Building the Kantorovich potential of five electrons on 10 sites of a honeycomb lattice

A finite lattice model has five electrons, at most one per site. Along two unit vectors at 60°, the sites are A (2,0), B (2,1), C (3,1), D (0,2), E (1,2), F (1,3), G (2,3), H (0,4), J (2,4), K (3,4):

    A
     B C
  D E
     F G
    H   J K

The gate-screened pair energy 100(1/r − 1/√(r² + 9)) is rounded to w = 68, 29, 22, 13, 10, 7, 6, 5, 4, 4 at squared distances r² = 1, 3, 4, 7, 9, 12, 13, 16, 19, 21. The mean occupations are ρ = A 0.2, B 0.4, C 0.5, D 0.5, E 0.6, F 0.7, G 0.8, H 0.8, J 0.3, K 0.2. A plan is a mixture of configurations (lists of occupied sites) with these means, and V is the least mean repulsion of any plan. No quantum state with these occupations has less.

The pair energies are
   B  C  D  E  F  G  H  J  K
A 68 29 22 29 13 10  7  5  4
B    68 29 68 29 22 13 10  6
C       13 29 22 29 10 13 10
D          68 29 13 22  7  4
E             68 29 29 13  7
F                68 68 29 13
G                   29 68 29
H                      22 10
J                         68

Given any potential u on the sites, call a configuration's repulsion minus its sum of u its net energy. If c is the lowest of the 252 net energies, averaging gives V ≥ c + Σ u_i ρ_i. Start from the potential of ρ less the one unit of charge nearest the site (its own first), rounded: u = A 56, B 115, C 79, D 81, E 154, F 180, G 133, H 106, J 81, K 40. The lowest is BDFGK, with c = 242 − 115 − 81 − 180 − 133 − 40 = −307, so V ≥ −307 + 579.1 = 272.1.

If every lowest configuration has at most k electrons in a set S, but ρ(S) > k, raising u on S by δ gains δ(ρ(S) − k), until a fuller configuration ties. Each step scans many sets for an S with a large gain. It lists the configurations that are lowest, then one that ties with them soonest and its present net energy. A site written twice counts double, and is raised by 2δ.
1. S = DEFGH has ρ = 3.4 but gets 3 from BDFGK. BDFGH has 4 there, at 322 − 115 − 81 − 180 − 133 − 106 = −293, so δ = 14. Now u = (56, 115, 79, 95, 168, 194, 147, 120, 81, 40), c = −349, V ≥ 277.7.
2. S = ACDEFGJ has ρ = 3.6 but gets 3 from BDFGH, BDFGK. ACEGH has 4 there, at 230 − 56 − 79 − 168 − 147 − 120 = −340, so δ = 9. Now u = (65, 115, 88, 104, 177, 203, 156, 120, 90, 40), c = −376, V ≥ 283.1.
3. S = GJ has ρ = 1.1 but gets 1 from ACEGH, BDFGH, BDFGK. AEGHJ has 2 there, at 241 − 65 − 177 − 156 − 120 − 90 = −367, so δ = 9. Now u = (65, 115, 88, 104, 177, 203, 165, 120, 99, 40), c = −385, V ≥ 284.
4. S = EFG has ρ = 2.1 but gets 2 from ACEGH, AEGHJ, BDFGH, BDFGK. AEFGH has 3 there, at 350 − 65 − 177 − 203 − 165 − 120 = −380, so δ = 5. Now u = (65, 115, 88, 104, 182, 208, 170, 120, 99, 40), c = −395, V ≥ 284.5.
5. S = CDEFGJ has ρ = 3.4 but gets 3 from ACEGH, AEFGH, AEFGK, AEGHJ, BDFGH, BDFGK. CEFHJ has 4 there, at 303 − 88 − 182 − 208 − 120 − 99 = −394, so δ = 1. Now u = (65, 115, 89, 105, 183, 209, 171, 120, 100, 40), c = −398, V ≥ 284.9.
6. S = DE has ρ = 1.1 but gets 1 from ACEGH, AEFGH, AEFGK, AEGHJ, BDFGH, BDFGK, CEFHJ. CDEGH has 2 there, at 271 − 89 − 105 − 183 − 171 − 120 = −397, so δ = 1. Now u = (65, 115, 89, 106, 184, 209, 171, 120, 100, 40), c = −399, V ≥ 285.
7. S = CFGGHJK has ρ = 4.1 but gets 4 from ACEGH, AEFGH, AEFGK, AEGHJ, BDFGH, BDFGK, CDEGH, CEFHJ. CEGHJ has 5 there, at 271 − 89 − 184 − 171 − 120 − 100 = −393, so δ = 6. Now u = (65, 115, 95, 106, 184, 215, 183, 126, 106, 46), c = −423, V ≥ 285.6.

The lowest configurations can now be mixed into ρ, and such a plan attains the bound:
probability | configuration | repulsion | sum of u
0.2 | BDFGH | 29 + 29 + 22 + 13 + 29 + 13 + 22 + 68 + 68 + 29 = 322 | 745
0.2 | BDFGK | 29 + 29 + 22 + 6 + 29 + 13 + 4 + 68 + 13 + 29 = 242 | 665
0.2 | CEFHJ | 29 + 22 + 10 + 13 + 68 + 29 + 13 + 68 + 29 + 22 = 303 | 726
0.1 | ACEGH | 29 + 29 + 10 + 7 + 29 + 29 + 10 + 29 + 29 + 29 = 230 | 653
0.1 | AEFGH | 29 + 13 + 10 + 7 + 68 + 29 + 29 + 68 + 68 + 29 = 350 | 773
0.1 | CDEGH | 13 + 29 + 29 + 10 + 68 + 13 + 22 + 29 + 29 + 29 = 271 | 694
0.1 | CEGHJ | 29 + 29 + 10 + 13 + 29 + 29 + 13 + 29 + 68 + 22 = 271 | 694
Hence V = 0.2·322 + 0.2·242 + 0.2·303 + 0.1·230 + 0.1·350 + 0.1·271 + 0.1·271 = 285.6, which is 68.47 below the mean field, Σ_{i<j} w_ij ρ_i ρ_j = 354.07. Relative to that 68.47, the gap was 20% initially, 3.7% after step 2, 1.6% after step 4 and 0.88% after step 6.

Since c doesn't depend on ρ, the same u is a tangent bound for every other density:
charge moved | tangent bound | exact | an optimal plan
0.2 from H to J | 285.6 − 0.2·20 = 281.6 | 282 | 0.2 BDFGJ + 0.2 BDFGK + 0.2 CEFHJ + 0.1 ACEGH + 0.1 AEFGH + 0.1 CDEGH + 0.1 CEGHJ
0.3 from B to J | 285.6 − 0.3·9 = 282.9 | 287.7 | 0.2 AEGHJ + 0.2 CDFGH + 0.2 CEFHJ + 0.1 BDFGK + 0.1 CDFGJ + 0.1 DEGHJ + 0.1 EFGHK
0.3 from G to J | 285.6 − 0.3·77 = 262.5 | 265.1 | 0.3 CEFHJ + 0.2 BDFGK + 0.2 BDFHJ + 0.1 ACEGH + 0.1 AEGHJ + 0.1 CDEGH
0.4 from F to E | 285.6 − 0.4·31 = 273.2 | 281.3 | 0.2 BEGHK + 0.2 CDEFJ + 0.2 CDEGH + 0.1 ACEGH + 0.1 AEFGH + 0.1 BDEGH + 0.1 BEGHJ